Ground-state bootstrap of an anharmonic well in a magnetic field

A spinless particle of unit mass and charge moves in ℝ², with ħ = 1, in a uniform field B = 2 across the plane. H = ½(p − A)² + V, with A = ½B(−y, x) and
  V = 2x² + x⁴ − y² + 0.5y⁴ + x²y − 0.5x²y².
Bound the ground energy E₀ on both sides.

Bounds, including those on V and trial energies, are rounded outwards (lower ones down, upper ones up). Widths, growth factors and percentages come from the printed numbers, and keep two significant digits.

Expanded,
  H = 0.5p_x² + 0.5p_y² − xp_y + yp_x + x⁴ − 0.5x²y² + 0.5y⁴ + x²y + 2.5x² − 0.5y².
Means are averaged over the symmetry x → −x with complex conjugation. The equations of motion are
  i[H, x] = p_x + y
  i[H, y] = p_y − x
  i[H, p_x] = p_y − 4x³ + xy² − 2xy − 5x
  i[H, p_y] = −p_x + x²y − 2y³ − x² + y
and stationarity gives
  O = x: ⟨p_x⟩ + ⟨y⟩ = 0
  O = p_y: −⟨p_x⟩ + ⟨x²y⟩ − 2⟨y³⟩ − ⟨x²⟩ + ⟨y⟩ = 0
  O = xy: ⟨xp_y⟩ + ⟨yp_x⟩ − ⟨x²⟩ + ⟨y²⟩ = 0
  O = xp_x: ⟨p_x²⟩ + ⟨xp_y⟩ + ⟨yp_x⟩ − 4⟨x⁴⟩ + ⟨x²y²⟩ − 2⟨x²y⟩ − 5⟨x²⟩ = 0
  O = yp_y: ⟨p_y²⟩ − ⟨xp_y⟩ − ⟨yp_x⟩ + ⟨x²y²⟩ − 2⟨y⁴⟩ − ⟨x²y⟩ + ⟨y²⟩ = 0
No operator lowers the ground energy, so ⟨O†[H, O]⟩ ≥ 0:
  O = x − iy: −⟨xp_y⟩ + ⟨yp_x⟩ + ⟨x²⟩ + ⟨y²⟩ + 1 ≥ 0
  O = p_x + ip_y: −⟨p_x²⟩ − ⟨p_y²⟩ + 4⟨x³p_y⟩ + ⟨x²yp_x⟩ − ⟨xy²p_y⟩ − 2⟨y³p_x⟩ − ⟨x²p_x⟩ + 2⟨xyp_y⟩ + 5⟨xp_y⟩ + ⟨yp_x⟩ + 5.5⟨x²⟩ + 2.5⟨y²⟩ + ⟨y⟩ + 2 ≥ 0
  O = p_x − ip_y: ⟨p_x²⟩ + ⟨p_y²⟩ − 4⟨x³p_y⟩ − ⟨x²yp_x⟩ + ⟨xy²p_y⟩ + 2⟨y³p_x⟩ + ⟨x²p_x⟩ − 2⟨xyp_y⟩ − 5⟨xp_y⟩ − ⟨yp_x⟩ + 5.5⟨x²⟩ + 2.5⟨y²⟩ + ⟨y⟩ + 2 ≥ 0
  O = p_x − ix: −⟨p_x²⟩ + ⟨xp_y⟩ − ⟨yp_x⟩ − 4⟨x⁴⟩ + ⟨x²y²⟩ − 2⟨x²y⟩ + ⟨x²⟩ − 0.5⟨y²⟩ + ⟨y⟩ + 3 ≥ 0
  O = p_y − iy: −⟨p_y²⟩ + ⟨xp_y⟩ − ⟨yp_x⟩ + ⟨x²y²⟩ − 2⟨y⁴⟩ − ⟨x²y⟩ − 0.5⟨x²⟩ + 4⟨y²⟩ ≥ 0
Products of x and p are Weyl-ordered.

The lowest Landau level and V ≥ −0.501, which a sum of squares proves, give E₀ ≥ 0.499. With mixed moments, H equals 0.7 + v†Gv, where the positive pivots of G's Gaussian elimination show that it is a sum of squares:
  v = (ip_y, p_x, y², x², y, ix, 1), G = [0.5, 0.305, −0.085, 0.545, 0.596, −0.5, 0.024; 0.305, 0.5, 0, 0, 0.5, −1.02, 0; −0.085, 0, 0.5, −0.25, 0, −0.033, −0.645; 0.545, 0, −0.25, 1, 0.5, 0.215, 0.173; 0.596, 0.5, 0, 0.5, 0.79, −0.908, −0.085; −0.5, −1.02, −0.033, 0.215, −0.908, 2.154, 0.009; 0.024, 0, −0.645, 0.173, −0.085, 0.009, 0.916], pivots ≈ 0.50, 0.31, 0.48, 0.032, 0.0029, 0.023, 0.058
So E₀ ≥ 0.7.

By themselves, squares O†O with O above weight 2 add nothing, since their leading terms can't cancel. They count in the rows that impose both ⟨O†O⟩ ≥ 0 and ⟨O†[H, O]⟩ ≥ 0. The weights are 1 for x and y and 2 for each momentum. The table has the least and greatest ⟨H⟩ that the constraints allow, for all O up to a weight, from exactly checked semidefinite duals. The width between them is relative to E₀ − min V ≈ 1.88.

constraints | free moments | lower | upper | width | seconds
squares only | 16 | 0.89 | none | — | 0.01
both, weight 2 | 13 | 0.89 | 1.81 | 0.49 | 0.03
both, weight 3 | 27 | 1.353 | 1.56 | 0.11 | 0.08
both, weight 4 | 43 | 1.37690 | 1.402 | 0.013 | 0.4
both, weight 5 | 70 | 1.3772869 | 1.377333 | 2.5×10⁻⁵ | 2
both, weight 6 | 99 | 1.37728973 | 1.37728985 | 6.4×10⁻⁸ | 9

A trial state with 46 oscillator states a mode gives E₀ ≤ 1.37728977. With constraints left out at weight 4, each bound's distance from the opposite end of the best interval, [1.37728973, 1.37728977], grows by the factor in brackets:

restriction | lower | upper
momenta appear in no product | 1.325 (×130) | 1.80 (×17)
no product of two momenta | 1.3749 (×6.1) | 1.431 (×2.2)
no O above weight 2 mixes variables | 1.3685 (×23) | 1.48 (×4.2)
⟨O†[H, O]⟩ ≥ 0 only to weight 3, stationarity kept | 1.360 (×44) | 1.56 (×7.4)
⟨O†O⟩ only to weight 3 | 1.366 (×29) | 1.49 (×4.6)

With ⟨H⟩ at most the trial state's energy, the constraints bound other means, beside uncertified values.

mean of | certified at weight 4 | an optimum with squares only
L = xp_y − yp_x | [0.379, 0.392] | 0.71
x² + y² | [0.916, 0.927] | 1.38
y | [−0.445, −0.427] | −0.048
x² − y² | [−0.5204, −0.5115] | −0.97
(x² + y²)² | [1.542, 1.568] | 1.93

The trial states (x + iy)ᵐ exp(−(x² + y²)/4v) have energies
  m = 0: 0.25/v + 2v + 4v² ≤ 1.750 at v = 0.25
  m = 1: 0.5/v − 1 + 4v + 12v² ≤ 2.729 at v = 0.23
At B = 0, weight 4 and a trial state put the ground energy in [1.08966, 1.09002], so the diamagnetic shift is in [0.287269, 0.287630]. Keeping the zero-field state adds B²⟨x² + y²⟩/8 ≈ 0.482, which is 68% above the shift's upper bound. In other fields, at weight 4:

B | E₀ | ⟨xp_y − yp_x⟩
1 | [1.165, 1.193] | [0.174, 0.202]
3 | [1.688, 1.715] | [0.637, 0.726]
4 | [2.063, 2.094] | [0.97, 1.12]